How many s, p, d, f and g electrons does Fm¹¹⁺ have?

The fermium ion Fm¹¹⁺ has 89 electrons and a fixed nucleus, with H = Σᵢ(−½∇ᵢ² − 100/rᵢ) + W (continuum, nonrelativistic, atomic units), where W sums 1/rᵢⱼ over 3916 pairs. Let n count the electrons with orbital angular momentum l. Bound ⟨n⟩ in an exact ground state, of energy E.

Bounds are rounded outwards (lower ones down, upper ones up). The gap and percentages come from the printed numbers.

The Hartree–Fock determinant [Xe] 4f¹⁴ 5d¹⁰ 5f⁹ 6s² ⁶H° gives E ≤ −31250. So for any number t, a lower bound L on H + tn gives, in the ground state, t⟨n⟩ ≥ L − E ≥ L + 31250. Smearing the 89 electrons to Gaussians of width s lowers their repulsion, and their difference from a screening charge (charges q shaped like exp(−r²/a²)) has a positive Coulomb energy. Dropping that square gives Onsager's inequality W ≥ Σᵢu(rᵢ) − D, with u(r) = maxₛ[Σq erf(r/√(a² + s²))/r − 1/(√(2π)s)] and D = ΣΣqq′/√(π(a² + a′²)). That leaves independent electrons, whose lowest levels we add up. At t = 0, (q, a) = (3.4, 0.02), (13.4, 0.071), (35.1, 0.21), (36.7, 0.62) gives D ≤ 11512.78 (the unrounded sum of self-energies near 231, 1009, 2340, 867 and cross terms near 697, 638, 227, 2394, 889, 2221). At a few radii, with one term for each Gaussian and the smeared electron's self-energy last, adding the terms as rounded:

r | best s | u(r) | screened charge 100 − ru
0.01 | 0.011 | 158 + 209 + 188 + 67 − 36 = 586 | 94.1
0.03 | 0.016 | 102 + 197 + 187 + 67 − 25 = 528 | 84.2
0.1 | 0.034 | 34.0 + 124.3 + 173.3 + 66.1 − 11.7 = 386.0 | 61.4
0.3 | 0.082 | 11.3 + 44.7 + 110.0 + 61.5 − 4.9 = 222.6 | 33.2
1 | 0.29 | 3.40 + 13.40 + 35.10 + 35.28 − 1.38 = 85.80 | 14.2
3 | 1.2 | 1.13 + 4.46 + 11.69 + 12.21 − 0.33 = 29.16 | 12.5

Lower bounds on the filled levels of −½∇² − 100/r + u are 1s² −4429.43, 2s² −792.32, 2p⁶ −770.99, 3s² −212.05, 3p⁶ −200.96, 3d¹⁰ −179.67, 4s² −61.73, 4p⁶ −56.34, 4d¹⁰ −46.09, 4f¹⁴ −31.70, 5s² −19.08, 5p⁶ −16.82, 5d¹⁰ −12.73, 6s² −7.74, 5f⁹ −7.67, so E ≥ −20213.09 − 11512.78 ≥ −31726. That gap, 476 or 1.5% of the upper bound's size, gets divided by t, so t can't be small, while a large t distorts the atom.

The term tn shifts every level of one l by t, so t > 0 bounds the count from below and t < 0 from above. Each time the screening is refitted and the levels are refilled. An l that the determinant leaves empty is only lowered. The table has the best t of a round series, and, if that gives information, a smaller and a larger one.

l | t | L | count
s | 100 | −30993 | ≥ 2.5
s | 200 | −30393 | ≥ 4.2
s | 500 | −29173 | ≥ 4.1
s | −20 | −32084 | ≤ 41.7
s | −50 | −33061 | ≤ 36.3
s | −100 | −35211 | ≤ 39.7
p | 100 | −30140 | ≥ 11.1
p | 200 | −28940 | ≥ 11.5
p | 500 | −27059 | ≥ 8.3
p | −20 | −32430 | ≤ 59.0
p | −50 | −33826 | ≤ 51.6
p | −100 | −36730 | ≤ 54.8
d | 20 | −31268 | ≥ −0.9 (no information)
d | 50 | −30691 | ≥ 11.1
d | 100 | −30188 | ≥ 10.6
d | −20 | −32526 | ≤ 63.8
d | −50 | −34026 | ≤ 55.6
d | −100 | −37144 | ≤ 59.0
f | 20 | −31430 | ≥ −9.0 (no information)
f | 50 | −31194 | ≥ 1.1
f | 100 | −31194 | ≥ 0.5
f | −20 | −32368 | ≤ 55.9
f | −50 | −33656 | ≤ 48.2
f | −100 | −36369 | ≤ 51.2
g | −20 | −31998 | ≤ 37.4
g | −50 | −32927 | ≤ 33.6
g | −100 | −35322 | ≤ 40.8

With the s levels raised by 200, (q, a) = (3.3, 0.02), (12.7, 0.069), (33.4, 0.2), (39.1, 0.61) gives D ≤ 11360.99 and, per electron, the lower bounds 1s² −4233.83, 2p⁶ −774.20, 2s² −595.42, 3p⁶ −203.51, 3d¹⁰ −182.31, 4p⁶ −58.11, 4d¹⁰ −47.89, 4f¹⁴ −33.58, 5p⁶ −17.39, 3s² −14.55, 5d¹⁰ −13.24, 5f¹⁴ −8.05, 6p −7.10, so H + tn ≥ −19031.18 − 11360.99 ≥ −30393. Compared with t = 0, the filling has 5 more in 5f and 1 more in 6p, with 2 fewer in 4s, 2 fewer in 5s and 2 fewer in 6s. Hence the s count is ≥ (−30393 + 31250)/200 ≥ 4.2.

With the p levels lowered by 50, (q, a) = (4.4, 0.023), (17.6, 0.087), (40.5, 0.27), (24.2, 1.6) gives D ≤ 9930.84 and, per electron, the lower bounds 1s² −4453.98, 2p⁶ −844.67, 2s² −816.10, 3p⁶ −273.72, 3s² −234.81, 3d¹⁰ −202.66, 4p⁶ −126.31, 5p⁶ −82.47, 4s² −81.66, 4d¹⁰ −66.27, 6p⁶ −65.62, 7p⁶ −58.05, 8p⁶ −54.66, 9p⁶ −53.08, 4f¹³ −52.36, so H + tn ≥ −23894.56 − 9930.84 ≥ −33826. Compared with t = 0, the filling has 6 more in 6p, 6 more in 7p, 6 more in 8p and 6 more in 9p, with 1 fewer in 4f, 2 fewer in 5s, 10 fewer in 5d, 9 fewer in 5f and 2 fewer in 6s. Hence the p count is ≤ (−33826 + 31250)/(−50) ≤ 51.6.

With the f levels raised by 50, (q, a) = (4, 0.022), (16.9, 0.08), (27.6, 0.25), (39.7, 0.71) gives D ≤ 10190.83 and, per electron, the lower bounds 1s² −4454.72, 2s² −818.19, 2p⁶ −796.48, 3s² −236.74, 3p⁶ −225.86, 3d¹⁰ −205.21, 4s² −77.54, 4p⁶ −72.32, 4d¹⁰ −62.66, 5s² −26.13, 5p⁶ −23.70, 5d¹⁰ −19.26, 6s² −9.86, 6p⁶ −8.88, 6d¹⁰ −7.18, 5g⁷ −7.17, so H + tn ≥ −21003.09 − 10190.83 ≥ −31194. Compared with t = 0, the filling has 7 more in 5g, 6 more in 6p and 10 more in 6d, with 14 fewer in 4f and 9 fewer in 5f. Hence the f count is ≥ (−31194 + 31250)/50 ≥ 1.1.

Taking the best rows, and that each count lies between 0 and 89:

l | determinant | certified
s | 2 + 2 + 2 + 2 + 2 + 2 | 4.2 to 36.3
p | 6 + 6 + 6 + 6 | 11.5 to 51.6
d | 10 + 10 + 10 | 11.1 to 55.6
f | 14 + 9 | 1.1 to 48.2
g | 0 | 0.0 to 33.6

The lower bounds account for 27.9 of the 89 electrons, or 31%. The table shows a positive mean count for s, p, d and f, and leaves that open for g.